A local average in the Ising ferromagnet in a field on the kagome lattice

The infinite kagome lattice has sites A, B and C in each cell (x,y). The bonds are A–B, A–B(−1,0), A–C, A–C(0,−1), B–C, B–C(1,−1) and their translates, where a bare letter means cell 0. Each site has a spin + or −, and δᵢⱼ is 1 for equal spins and 0 otherwise, while uᵢ is 1 for + and 0 for −. The Boltzmann weight has a factor (3/2)^δᵢⱼ for each bond and (5/2)^uᵢ for each site. Up to a shift of the energy's zero, that is H = −ΣJσᵢσⱼ − hΣσᵢ with βJ = 0.203 and βh = 0.458. Bound ⟨uᵢ⟩ on site A, averaged over the lattice's symmetries, in any periodic Gibbs state.

Bounds are rounded outwards (lower ones down, upper ones up), and the gaps between them come from the printed numbers.

Averaging over lattice symmetries keeps a state Gibbs. In a Gibbs state any finite set of free sites has Boltzmann probabilities given its boundary (the Dobrushin–Lanford–Ruelle equations), but the boundary's distribution is unknown. So any quantity's average lies between its least and greatest conditional mean, and terms that average to zero by symmetry may be added to it first. The tables give these conditional means, with one boundary state for each distinct row of means, and in each ⟨X⟩ is the wanted average.

Let site 0 = A be free, with the boundary 1 = B, 2 = B(−1,0), 3 = C, 4 = C(0,−1). Take X = u₀, Y = (u₁ + u₂ + u₃ + u₄)/4, V = (δ₀₁ + δ₀₂ + δ₀₃ + δ₀₄)/4 and W = (δ₁₃ + δ₂₄)/2. By symmetry ⟨X⟩ = ⟨Y⟩ and ⟨V⟩ = ⟨W⟩.
boundary | odds +:− | X | Y | V | W | X + (13/10)(X − Y) − (7/25)(V − W) | X + (16/27)(X − Y) − (5/51)(V − W)
++++ | 405:32 | 405/437 | 1 | 405/437 | 1 | 0.85208 | 0.8906
+++− | 45:8 | 45/53 | 3/4 | 143/212 | 1/2 | 0.929 | 0.89065
++−− | 5:2 | 5/7 | 1/2 | 1/2 | 0 | 0.853 | 0.792
+−+− | 5:2 | 5/7 | 1/2 | 1/2 | 1 | 1.133 | 0.890
+−−− | 10:9 | 10/19 | 1/4 | 37/76 | 1/2 | 0.889 | 0.691
−−−− | 40:81 | 40/121 | 0 | 81/121 | 1 | 0.853 | 0.559
X + (13/10)(X − Y) − (7/25)(V − W) is least at ++++, so ⟨X⟩ ≥ 0.8520. X + (16/27)(X − Y) − (5/51)(V − W) is greatest at +++−, so ⟨X⟩ ≤ 0.8907.

Let sites 0 = C(0,−1), 1 = B(−1,0) and 2 = A be free, with the boundary 3 = A(0,−1), 4 = B(0,−1), 5 = A(−1,0), 6 = C(−1,0), 7 = B, 8 = C. Take X = (u₀ + u₁ + u₂)/3, Y = (u₃ + u₄ + u₅ + u₆ + u₇ + u₈)/6, V = (δ₀₃ + δ₀₄ + δ₁₅ + δ₁₆ + δ₂₇ + δ₂₈)/6 and W = (δ₃₄ + δ₅₆ + δ₇₈)/3. By symmetry ⟨X⟩ = ⟨Y⟩ and ⟨V⟩ = ⟨W⟩.
boundary | X | Y | V | W | X + (19/37)(X − Y) − (5/43)(V − W) | X + (13/37)(X − Y) − (2/37)(V − W)
++++++ | 0.91226 | 1 | 0.91226 | 1 | 0.8774 | 0.8862
+++++− | 0.8765 | 5/6 | 0.7691 | 2/3 | 0.887 | 0.886
++++−− | 0.817 | 2/3 | 0.702 | 1 | 0.929 | 0.886
+++−+− | 0.8354 | 2/3 | 378/599 | 1/3 | 0.887 | 0.879
+++−−− | 0.7691 | 1/2 | 0.5755 | 2/3 | 0.918 | 0.869
++−−−− | 0.6944 | 1/3 | 51/94 | 1 | 0.933 | 0.846
+−+−+− | 535/679 | 1/2 | 1/2 | 0 | 0.878 | 0.862
+−+−−− | 0.7134 | 1/3 | 0.4591 | 1/3 | 0.894 | 0.840
+−−−−− | 0.630 | 1/6 | 0.445 | 2/3 | 0.894 | 0.805
−−−−−− | 0.5388 | 0 | 0.4612 | 1 | 0.878 | 0.757
X + (19/37)(X − Y) − (5/43)(V − W) is least at ++++++, so ⟨X⟩ ≥ 0.8774. X + (13/37)(X − Y) − (2/37)(V − W) is greatest at ++++++, so ⟨X⟩ ≤ 0.8862.

Using every such identity gives a linear program for the boundary states' probabilities. Each row below adds one set of free sites, which replaces any that it contains. Gaps are relative to |⟨uᵢ⟩ − 1/2|, the distance from random states, which is 0.385 at the last row's midpoint.
region added | unknowns | ⟨uᵢ⟩ ≥ | ⟨uᵢ⟩ ≤ | gap | time
each single site | 7 | 0.852 | 0.891 | 10% | <0.01 s
B(−1,0), A | 20 | 0.8774 | 0.8860 | 2.2% | 0.01 s
C(0,−1), B(−1,0), A | 16 | 0.8774 | 0.8859 | 2.2% | 0.01 s
A, B, A(1,0) | 52 | 0.8804 | 0.8855 | 1.3% | 0.03 s
B(0,−1), C(0,−1), A(1,−1), A | 124 | 0.8836 | 0.8850 | 0.36% | 0.1 s
B(0,−1), C(0,−1), A(1,−1), A, B | 124 | 0.8836 | 0.8850 | 0.36% | 0.1 s
B(0,−1), C(0,−1), A(1,−1), C(1,−1), A, B | 65 | 0.8836 | 0.8850 | 0.36% | 0.05 s
A, B, C, A(1,0), C(1,0), A(0,1), B(0,1) | 72 | 0.88437 | 0.88489 | 0.14% | 0.1 s
A, B, C, A(1,0), C(1,0), A(0,1), B(0,1), A(1,1) | 76 | 0.88437 | 0.88489 | 0.14% | 0.2 s
A, B, C, A(1,0), B(1,0), C(1,0), A(0,1), B(0,1), C(0,1) | 180 | 0.884756 | 0.884840 | 0.022% | 2 s

In row 8, the range is [0.6652, 0.9036] from one region and its own symmetries alone, [0.8801, 0.8856] with identities between single sites and [0.8843, 0.8849] with those between pairs. The largest shifts, in total variation, that each neighbour alone can cause in a site's distribution sum to as much as 4×450/2299 ≈ 0.783, so Dobrushin's criterion proves the Gibbs state unique. With the weight (3/2)^(δᵢⱼ) changed to w^(δᵢⱼ), row 8 gives [0.7660, 0.7662] at w = 8/7, [0.8053, 0.8055] at w = 5/4, [0.9633, 0.9639] at w = 2 and [0.9939, 0.9940] at w = 3.